Sharing the kinetic energy among the terms of the potential −0.5/r^(3/2) − 4/√r + 4r + r⁴

In the continuum in three dimensions, H = −∇² + V(r) (ħ = 1, mass ½), with V(r) = −0.5/r^(3/2) − 4/√r + 4r + r⁴. Bound the lowest level E for ℓ = 0, ℓ = 2 and ℓ = 4 by splitting H into four one-term problems. Errors, in brackets, are relative to the kinetic energy.

Bounds are rounded outwards (lower ones down, upper ones up), and the scaled levels ε are rounded down. Errors come from the printed numbers.

Give each term a share x of T = −∇². The lowest level of a sum is at least the sum of the lowest levels, which by scaling are 0.0625ε/x³ for −0.5/r^(3/2), 4^(4/3) ε/x^(1/3) for −4/√r, 4^(2/3) x^(1/3) ε for 4r and x^(2/3) ε for r⁴. Each ε is the level for coefficients of unit size. It depends on λ, where the centrifugal term is (λ² − ¼)/r². Validated node counts bound ε from below. The best shares make ⟨T⟩ equal in the pieces' own ground states. Next, λ²/r² can have its own shares y, so that a piece's kinetic part is proportional to x(−d²/dr² − 1/(4r²)) + yλ²/r², and its own λ is λ√(y/x). The best y make the pieces agree on ⟨1/r²⟩ too. Moments are uncertified, as is a piece's slack, which is its energy in the true state minus its lowest level. Errors are measured from the middle of the true level's interval.

For ℓ = 0, λ = 0.5, and the true level has 0.3359 < E < 0.3360, ⟨T⟩ ≈ 4.96 and ⟨1/r²⟩ ≈ 8.59. With ε = −0.29863, −0.438042, 2.3381 and 3.79967, equal shares give −1.1945 − 4.4152 + 3.7115 + 1.5079, or E ≥ −0.40 (15%), and ⟨T⟩ ≈ 14.3, 5.89, 4.95 and 4.02. Shares 0.326, 0.286, 0.252 and 0.136 give −0.539 − 4.222 + 3.721 + 1.005, or E ≥ −0.04 (7.6%), with ⟨T⟩ ≈ 4.96, 4.92, 4.92 and 4.93, and ⟨1/r²⟩ ≈ 12.0, 8.73, 7.10 and 5.95. With both kinds of share:
term | x | y | own λ | ε | level | ⟨1/r²⟩ | share of slack
−0.5/r^(3/2) | 0.15 | 0.4965 | 0.90967 | −0.0270845 | −0.502 | 8.85 | 39%
−4/√r | 0.29 | 0.278 | 0.48955 | −0.44077 | −4.228 | 8.88 | 17%
4r | 0.33 | 0.159 | 0.34707 | 2.16289 | 3.766 | 8.88 | 6%
r⁴ | 0.23 | 0.0665 | 0.26885 | 3.10822 | 1.167 | 8.87 | 38%
This sums to E ≥ 0.20 (2.7%), so y removes 64% of the error. The radial function exp(−½(r/b)²) has ⟨H⟩ ≈ 1.5/b² − 0.6913673/b^(3/2) − 4.09106/√b + 4.51352b + 3.75b⁴. At b = 0.569 that is 4.63305 − 1.61080 − 5.42350 + 2.56819 + 0.39308, so E ≤ 0.57 (4.7%). The radial function exp(−½(r/b)^1.5) has ⟨H⟩ ≈ 0.846324/b² − 0.5/b^(3/2) − 3.61098/√b + 6.0183b + 14.7114b⁴. At b = 0.415 that is 4.9141 − 1.8702 − 5.6053 + 2.4976 + 0.4364, so E ≤ 0.373 (0.75%).

For ℓ = 2, λ = 2.5, and the true level has 11.48855 < E < 11.48856, ⟨T⟩ ≈ 8.69 and ⟨1/r²⟩ ≈ 0.988. With ε = −0.000197046, −0.221506, 4.24818 and 10.8424, equal shares give −0.001 − 2.233 + 6.744 + 4.303, or E ≥ 8.81 (31%), and ⟨T⟩ ≈ 0.00946, 2.98, 8.99 and 11.5. Shares 0.0454, 0.112, 0.264 and 0.5786 give −0.132 − 2.918 + 6.867 + 7.529, or E ≥ 11.34 (1.7%), with ⟨T⟩ ≈ 8.70, 8.68, 8.67 and 8.67, and ⟨1/r²⟩ ≈ 1.22, 1.11, 1.03 and 0.940. With both kinds of share:
term | x | y | own λ | ε | level | ⟨1/r²⟩
−0.5/r^(3/2) | 0.0067 | 0.0553 | 7.1823 | −0.000000576594 | −0.1198 | 0.992
−4/√r | 0.051 | 0.135 | 4.0674 | −0.168827 | −2.8907 | 0.992
4r | 0.21 | 0.284 | 2.9073 | 4.58354 | 6.8651 | 0.991
r⁴ | 0.7323 | 0.5257 | 2.1182 | 9.37238 | 7.6145 | 0.990
This sums to E ≥ 11.469 (0.23%), so y removes 87% of the error. The radial function r² exp(−½(r/b)^2.1) has ⟨H⟩ ≈ 3.91951/b² − 0.261027/b^(3/2) − 3.1497/√b + 6.83631b + 12.44142b⁴. At b = 0.672 that is 8.67947 − 0.47384 − 3.84224 + 4.59400 + 2.53716, so E ≤ 11.4946 (0.070%).

For ℓ = 4, λ = 4.5, and the true level has 21.50124 < E < 21.50125, ⟨T⟩ ≈ 14.3 and ⟨1/r²⟩ ≈ 0.569. With ε = −0.00000809249, −0.159171, 5.79442 and 19.3012, equal shares give −0.00003 − 1.60 + 9.20 + 7.66, or E ≥ 15.2 (44%), and ⟨T⟩ ≈ 0.000388, 2.14, 12.3 and 20.4. Shares 0.018, 0.06, 0.198 and 0.724 give −0.0867 − 2.5816 + 8.5102 + 15.5624, or E ≥ 21.404 (0.68%), with ⟨T⟩ ≈ 14.5, 14.3, 14.3 and 14.3, and ⟨1/r²⟩ ≈ 0.662, 0.623, 0.593 and 0.559. With both kinds of share:
term | x | y | own λ | ε | level | ⟨1/r²⟩
−0.5/r^(3/2) | 0.0021 | 0.0204 | 14.025 | −0.0000000119371 | −0.08056 | 0.571
−4/√r | 0.022 | 0.0686 | 7.9463 | −0.112912 | −2.55866 | 0.570
4r | 0.14 | 0.214 | 5.5636 | 6.53615 | 8.55207 | 0.569
r⁴ | 0.8359 | 0.697 | 4.1091 | 17.5573 | 15.57975 | 0.570
This sums to E ≥ 21.4926 (0.060%), so y removes 91% of the error. The radial function r⁴ exp(−½(r/b)^2.2) has ⟨H⟩ ≈ 7.070315/b² − 0.189037/b^(3/2) − 2.857105/√b + 8.10945b + 21.39705b⁴. At b = 0.702 that is 14.34711 − 0.32140 − 3.41003 + 5.69283 + 5.19640, so E ≤ 21.5050 (0.026%).